Local energies for hard-core bosons on a graph of five sites and five bonds

The bonds ⟨ij⟩ are 1–2, 1–3, 2–4, 3–4, 4–5. N bosons, at most one to a site, have H = Σ [V nᵢnⱼ − t(bᵢ†bⱼ + bⱼ†bᵢ)]. Enclose the lowest eigenvalue E₀ for
  (a) N = 3; t = 1; V = 2 on 4–5, −1 on 1–2, 1–3 and 3 elsewhere
  (b) N = 3; t = 2; V = 1 on 2–4, 3–4 and 2 elsewhere
  (c) N = 3; t = 1; V = 1 on 1–2, 1–3 and −2 elsewhere

Bounds are rounded outwards (lower ones down, upper ones up). Percentages come from the rounded numbers as printed.

(a) No off-diagonal element is positive, so by Perron–Frobenius some ground state is nonnegative and has every symmetry. Up to the site permutation (2 3), the amplitudes (with their weights) are ψ₁ on 11100 (1), ψ₂ on 11010 (2), ψ₃ on 11001 (2), ψ₄ on 10011 (1), ψ₅ on 01110 (1), ψ₆ on 01101 (1), ψ₇ on 01011 (2). The weight w counts the configurations that share an amplitude. H is symmetric for the squared norm Σ wψ², and ⟨H⟩ = Σ wψ(Hψ)/Σ wψ². On the amplitudes, H acts as
  (Hψ)₁ = −2ψ₁ − 2ψ₂
  (Hψ)₂ = −ψ₁ + 2ψ₂ − ψ₃ − ψ₅
  (Hψ)₃ = −ψ₂ − ψ₃ − ψ₄ − ψ₆
  (Hψ)₄ = −2ψ₃ + 2ψ₄ − 2ψ₇
  (Hψ)₅ = −2ψ₂ + 6ψ₅ − ψ₆
  (Hψ)₆ = −2ψ₃ − ψ₅ − 2ψ₇
  (Hψ)₇ = −ψ₄ − ψ₆ + 5ψ₇
The row sums are −4, −1, −4, −2, 3, −5, 3, so E₀ ≥ −5 (Gershgorin).

For any positive ψ, the lowest level is a weighted average of the entry-by-entry ratios Hψ/ψ, as the overlap of ψ with that nonnegative ground state shows. So the least ratio is a lower bound (Barta), while ⟨H⟩ is an upper bound. ψ = (4, 2, 4, 2, 1, 4, 1) gives Hψ = (−12, −5, −12, −6, −2, −11, −1), with ratios −3, −2.5, −3, −3, −2, −2.75, −1. The least gives E₀ ≥ −3, and ⟨H⟩ = (−48 − 20 − 96 − 12 − 2 − 44 − 2)/(16 + 8 + 32 + 4 + 1 + 16 + 2) = −224/79 ≤ −2.8354.

ψ = (13, 6, 13, 7, 3, 12, 3) gives Hψ = (−38, −17, −38, −18, −6, −35, −4), with ratios of about −2.92, −2.83, −2.92, −2.57, −2, −2.92, −1.33. The least gives E₀ ≥ −38/13 ≥ −2.9231, and ⟨H⟩ = (−494 − 204 − 988 − 126 − 18 − 420 − 24)/(169 + 72 + 338 + 49 + 9 + 144 + 18) = −2274/799 ≤ −2.8460.

ψ = (74, 32, 67, 33, 14, 60, 12) gives Hψ = (−212, −91, −192, −92, −40, −172, −33), with ratios of about −2.86, −2.84, −2.87, −2.79, −2.86, −2.87, −2.75. The least gives E₀ ≥ −43/15 ≥ −2.8667, and ⟨H⟩ = (−15688 − 5824 − 25728 − 3036 − 560 − 10320 − 792)/(5476 + 2048 + 8978 + 1089 + 196 + 3600 + 288) = −3644/1275 ≤ −2.8580.

Hence −2.8667 ≤ E₀ ≤ −2.8580, a gap of 1.0% of the trial energy's depth below the best unsymmetrized configuration (at −2). Numerically (uncertified) E₀ ≈ −2.85814, so the lower bound has 98% of the slack.

(b) Now
  (Hψ)₁ = 4ψ₁ − 4ψ₂
  (Hψ)₂ = −2ψ₁ + 3ψ₂ − 2ψ₃ − 2ψ₅
  (Hψ)₃ = −2ψ₂ + 2ψ₃ − 2ψ₄ − 2ψ₆
  (Hψ)₄ = −4ψ₃ + 2ψ₄ − 4ψ₇
  (Hψ)₅ = −4ψ₂ + 2ψ₅ − 2ψ₆
  (Hψ)₆ = −4ψ₃ − 2ψ₅ − 4ψ₇
  (Hψ)₇ = −2ψ₄ − 2ψ₆ + 3ψ₇
The row sums are 0, −3, −4, −6, −4, −10, −1, so E₀ ≥ −10.

ψ = (1, 2, 3, 3, 3, 5, 2) gives Hψ = (−4, −8, −14, −14, −12, −26, −10), with ratios of about −4, −4, −4.67, −4.67, −4, −5.2, −5. The least gives E₀ ≥ −26/5 = −5.2, and ⟨H⟩ = (−4 − 32 − 84 − 42 − 36 − 130 − 40)/(1 + 8 + 18 + 9 + 9 + 25 + 8) = −184/39 ≤ −4.7179.

ψ = (4, 7, 11, 11, 10, 20, 8) gives Hψ = (−12, −29, −54, −54, −48, −96, −38), with ratios of about −3, −4.14, −4.91, −4.91, −4.8, −4.8, −4.75. The least gives E₀ ≥ −54/11 ≥ −4.9091, and ⟨H⟩ = (−48 − 406 − 1188 − 594 − 480 − 1920 − 608)/(16 + 98 + 242 + 121 + 100 + 400 + 128) = −5244/1105 ≤ −4.7457.

ψ = (12, 26, 48, 49, 41, 87, 35) gives Hψ = (−56, −124, −228, −234, −196, −414, −167), with ratios of about −4.67, −4.77, −4.75, −4.78, −4.78, −4.76, −4.77. The least gives E₀ ≥ −196/41 ≥ −4.7805, and ⟨H⟩ = (−672 − 6448 − 21888 − 11466 − 8036 − 36018 − 11690)/(144 + 1352 + 4608 + 2401 + 1681 + 7569 + 2450) ≤ −4.7620.

Hence −4.7805 ≤ E₀ ≤ −4.7620, a gap of 0.39% of the trial energy's depth below the best unsymmetrized configuration (at 0). Numerically E₀ ≈ −4.7621, so the lower bound has over 99% of the slack.

(c) Now
  (Hψ)₁ = 2ψ₁ − 2ψ₂
  (Hψ)₂ = −ψ₁ − ψ₂ − ψ₃ − ψ₅
  (Hψ)₃ = −ψ₂ + ψ₃ − ψ₄ − ψ₆
  (Hψ)₄ = −2ψ₃ − 2ψ₄ − 2ψ₇
  (Hψ)₅ = −2ψ₂ − 4ψ₅ − ψ₆
  (Hψ)₆ = −2ψ₃ − ψ₅ − 2ψ₇
  (Hψ)₇ = −ψ₄ − ψ₆ − 4ψ₇
The row sums are 0, −4, −2, −6, −7, −5, −6, so E₀ ≥ −7.

ψ = (1, 2, 2, 5, 6, 4, 6) gives Hψ = (−2, −11, −9, −26, −32, −22, −33), with ratios of about −2, −5.5, −4.5, −5.2, −5.33, −5.5, −5.5. The least gives E₀ ≥ −11/2 = −5.5, and ⟨H⟩ = (−2 − 44 − 36 − 130 − 192 − 88 − 396)/(1 + 8 + 8 + 25 + 36 + 16 + 72) = −444/83 ≤ −5.3493.

ψ = (2, 5, 5, 13, 15, 11, 17) gives Hψ = (−6, −27, −24, −70, −81, −59, −92), with ratios of about −3, −5.4, −4.8, −5.38, −5.4, −5.36, −5.41. The least gives E₀ ≥ −92/17 ≥ −5.4118, and ⟨H⟩ = (−12 − 270 − 240 − 910 − 1215 − 649 − 3128)/(4 + 50 + 50 + 169 + 225 + 121 + 578) = −6424/1197 ≤ −5.3667.

ψ = (6, 21, 20, 57, 66, 48, 76) gives Hψ = (−30, −113, −106, −306, −354, −258, −409), with ratios of about −5, −5.38, −5.3, −5.37, −5.36, −5.375, −5.38. The least gives E₀ ≥ −409/76 ≥ −5.3816, and ⟨H⟩ = (−180 − 4746 − 4240 − 17442 − 23364 − 12384 − 62168)/(36 + 882 + 800 + 3249 + 4356 + 2304 + 11552) ≤ −5.3722.

Hence −5.3816 ≤ E₀ ≤ −5.3722, a gap of 0.69% of the trial energy's depth below the best unsymmetrized configuration (at −4). Numerically E₀ ≈ −5.37240, so the lower bound has 98% of the slack.